Two-electron density-matrix bounds for the H₄⁻ chain at 2.5 Å, (5e, 4o)

The 4 protons lie in order on a line, with the spacing 2.5 Å. H is the Coulomb Hamiltonian of 5 electrons in all 4 orbitals of STO-6G, taken as natural orbitals of the lowest ²Ag. This finite model is defined by its integrals in double precision, and its lower bounds say nothing about the continuum.

Orbitals (D2h labels; main atomic weights):
1 (ag): σ; H2/H3 1s 95%
2 (b₁u): σ; H1/H4 1s 66%, H2/H3 1s 34%
3 (ag): nonbonding σ; H1/H4 1s 95%
4 (b₁u): σ*; H2/H3 1s 66%, H1/H4 1s 34%

The determinant Φ with occupations |2210⟩ and unpaired spins up lies at −1.4069 hartree. E is H's lowest doublet eigenvalue, in millihartree (mEh) from there, and −E will be called the correlation energy. How closely does each positivity condition bound E, and what does it forbid?

Energy bounds are rounded outwards (lower ones down, upper ones up). The gaps and percentages that follow come from the printed numbers, and are rounded up where marked ≤ and down where marked ≥.

⟨H⟩ is linear in the one- and two-electron density matrices (the moments), so its minimum under conditions that every state obeys is a lower bound, here certified in interval arithmetic. The minimizing moments are called the optimum. With annihilators a, occupations n = a†a and their total N, ⟨B†B⟩ ≥ 0 for any linear combination B of monomials aa (D), a†a† (Q) or a†a (G). For aaa (T1) or a†aa (T2), the three-electron terms cancel in ⟨B†B + BB†⟩ ≥ 0. With S_z = S = 1/2, the sum rules are ⟨X(N↑ − 3)⟩ = ⟨X(N↓ − 2)⟩ = ⟨XS₊⟩ = 0 for X = 1 or a†a. They fix 3 ↑↑, 6 ↑↓ and 1 ↓↓ electron pairs, and 0, 2 and 1 hole pairs. The 110 distinct moments fill blocks of these sizes.
operators | Ag | B₁u
D, Q, ΔS_z = 0 | 8 | 8
D, Q, ΔS_z = ±1 | 2 | 4
G, ΔS_z = 0 | 16 | 16
G, ΔS_z = ±1 | 8 | 8
T1, ΔS_z = ±1/2 | 12 | 12
T1, ΔS_z = ±3/2 | 2 | 2
T2, ΔS_z = ±1/2 | 44 | 44
T2, ΔS_z = ±3/2 | 12 | 12

H couples Φ by V = 200 mEh to a function with occupations |2111⟩ that lies Δ = 350 above it, so those two alone reach about Δ/2 − √(V² + Δ²/4) = −91. Full CI (10 ²Ag functions) gives a state Ψ with the leading weights |2210⟩ 0.633, |2111⟩ 0.129, |2012⟩ 0.112, |0212⟩ 0.080, |1121⟩ 0.037, |1022⟩ 0.0038 and occupations 1.794, 1.602, 1.038, 0.566. Another doublet lies only about 5.8 mEh higher, so an optimum may resemble a mixture of states more than Ψ. Ψ proves E ≤ −224.1742 and is numerically exact, so a lower bound's gap to that is its own slack. Among cheaper upper bounds, CISD (9 functions) gives −223.52, with excitations counted by orbital occupations.

In the ladder, Pauli caps each spin orbital at one electron. An eigenvalue is the least value of a condition's mean square over B with coefficients of norm 1, and the last column has those below −10⁻⁵ of the next two conditions, at each optimum.
conditions | E ≥ | gap | gap over −E | seconds | eigenvalues
D | −1345 | 1120.8258 | 500% | 0.01 | Q −1.4, G −3.7
D+Pauli | −1309 | 1084.8258 | 484% | 0.01 | Q −0.89, G −2.5
DQ | −337.6 | 113.4258 | 51% | 0.02 | G −0.42, T1 −0.33
DG | −406.6 | 182.4258 | 81% | 0.02 | Q −0.13, T1 −0.058
DQG | −235.19 | 11.0158 | 4.9% | 0.03 | T1 −0.097, T2 −0.10
DQG+T1 | −224.469 | 0.2948 | 0.13% | 0.05 | T2 −0.013
DQG+T2 | −224.1743 | 0.0001 | ≤ 0.000045% | 0.1 | –
DQG+T1+T2 | −224.1743 | 0.0001 | ≤ 0.000045% | 0.1 | –

D alone lets orbital 2 [σ] hold 2.36 electrons, and Pauli closes 3.2% of the D gap.

The D+Pauli optimum violates Q, for example on orbitals 1, 2 [σ] and 3 [nonbonding σ]. Take B₁ = a†₁↓a†₂↑ and B₂ = a†₂↓a†₃↑.
rounded mean of | Ψ | D+Pauli
B₁†B₁ = (1−n₁↓)(1−n₂↑) = 1 − n₁↓ − n₂↑ + n₁↓n₂↑ | 0.020 | −0.098
B₂†B₂ = (1−n₂↓)(1−n₃↑) = 1 − n₂↓ − n₃↑ + n₂↓n₃↑ | 0.086 | −0.134
B₁†B₂ = a₂↑a₁↓a†₂↓a†₃↑ = a†₂↓a†₃↑a₂↑a₁↓ | −0.038 | 0.358
The last column's −0.134 for B₂ is already impossible, and the cross term makes it worse. For B = B₁ − B₂, ⟨B†B⟩ = −0.098 − 0.134 − 2×0.358 = −0.948, against 0.182 in Ψ. In all, Q closes 90% of the D+Pauli gap. Imposing this 2×2 block alone gives E ≥ −1274, or 3.6% of the gain from Q. All of Q on these 3 orbitals gives E ≥ −1176, or 14% of that gain.

The DQ optimum violates G, for example on orbitals 1 [σ], 3 [nonbonding σ] and 4 [σ*]. Take B₁ = a†₄↑a₃↓ and B₂ = a†₁↑a₄↓.
rounded mean of | Ψ | DQ
B₁†B₁ = n₃↓(1−n₄↑) = n₃↓ − n₃↓n₄↑ | 0.001 | 0.177
B₂†B₂ = (1−n₁↑)n₄↓ = n₄↓ − n₁↑n₄↓ | 0.080 | 0.121
B₁†B₂ = a†₃↓a₄↑a†₁↑a₄↓ = −a†₁↑a†₃↓a₄↓a₄↑ | −0.009 | 0.286
For B = B₁ − B₂, the last column gives ⟨B†B⟩ = 0.177 + 0.121 − 2×0.286 = −0.274, against 0.099 in Ψ. In all, G closes 90% of the DQ gap. Imposing this 2×2 block alone gives E ≥ −334.5, or 3.0% of the gain from G. All of G on these 3 orbitals gives E ≥ −315.6, or 21% of that gain.

The DG optimum violates Q, for example on orbitals 2 [σ] and 3 [nonbonding σ]. For B = a†₂↓a†₃↑, B†B = (1−n₂↓)(1−n₃↑) = 1 − n₂↓ − n₃↑ + n₂↓n₃↑ has the mean 0.086 in Ψ, but −0.060 in that optimum. In all, Q closes 94% of the DG gap. Imposing this inequality alone gains next to nothing. All of Q on these 2 orbitals gives E ≥ −406.2, or 0.2% of the gain from Q.

The DQG optimum violates T1, for example on orbitals 1, 2 [σ], 3 [nonbonding σ] and 4 [σ*]. Take B₁ = a₄↓a₃↑a₂↓ and B₂ = a₄↓a₂↓a₁↑ (braces are anticommutators).
rounded mean of | Ψ | DQG
{B₁†, B₁} = n₂↓n₃↑n₄↓ + (1−n₂↓)(1−n₃↑)(1−n₄↓) = 1 − n₂↓ − n₃↑ − n₄↓ + n₂↓n₃↑ + n₂↓n₄↓ + n₃↑n₄↓ | 0.166 | 0.033
{B₂†, B₂} = n₁↑n₂↓n₄↓ + (1−n₁↑)(1−n₂↓)(1−n₄↓) | 0.024 | −0.015
{B₁†, B₂} = −[n₂↓n₄↓ − (1−n₂↓)(1−n₄↓)]a†₃↑a₁↑ = (1 − n₂↓ − n₄↓)a†₃↑a₁↑ | 0.059 | 0.052
The last column's −0.015 for B₂ is already impossible, and the cross term makes it worse. For B = B₁ − B₂, ⟨B†B + BB†⟩ = 0.033 − 0.015 − 2×0.052 = −0.086, against 0.072 in Ψ. In all, T1 closes 97% of the DQG gap. Imposing this 2×2 block alone gives E ≥ −235.09, or 0.9% of the gain from T1.

T2 closes 99.999% of the DQG gap. Its eigenvalue −0.10 at that optimum belongs to B = 0.67 a†₁↓a₃↑a₂↓ − 0.34 a†₄↓a₃↓a₃↑ − 0.30 a†₁↓a₂↓a₁↑ + 0.29 a†₁↓a₄↓a₃↑ − 0.20 a†₁↓a₄↑a₃↓ + …

T2 closes 99.97% of the DQG+T1 gap. Its eigenvalue −0.013 at that optimum belongs to B = 0.36 a†₁↑a₂↑a₁↓ + 0.35 a†₁↑a₄↑a₁↓ + 0.33 a†₃↓a₄↓a₁↓ + 0.29 a†₄↓a₃↓a₁↓ − 0.29 a†₂↑a₃↑a₁↓ + …

The optima's moments, here and above, are uncertified. In this selection, n with no arrow counts both spins, and S is an orbital's spin.
rounded mean of | Ψ | DQG+T1+T2 | DQG+T1 | DQG | DQ
n₁ | 1.794 | 1.794 | 1.735 | 1.648 | 1.471
n₂ | 1.602 | 1.602 | 1.529 | 1.496 | 1.427
n₃ | 1.038 | 1.038 | 1.075 | 1.120 | 1.172
n₄ | 0.566 | 0.566 | 0.661 | 0.736 | 0.931
a†₄↑a†₄↓a₂↓a₂↑ | −0.269 | −0.269 | −0.217 | −0.135 | −0.295
a†₄↑a†₄↓a₁↓a₁↑ | −0.226 | −0.226 | −0.205 | −0.177 | 0.070
a†₂↑a†₂↓a₁↓a₁↑ | 0.095 | 0.095 | 0.061 | 0.051 | −0.047
S₃·S₄ | −0.066 | −0.066 | −0.053 | −0.027 | 0.116
S₂·S₃ | −0.063 | −0.063 | −0.059 | −0.045 | −0.051

So −224.1743 ≤ E ≤ −224.1742. CISD provably holds at least 223.52/235.19 ≥ 95.0% of the correlation energy by DQG, and 223.52/224.1743 ≥ 99.7% by DQG+T1+T2.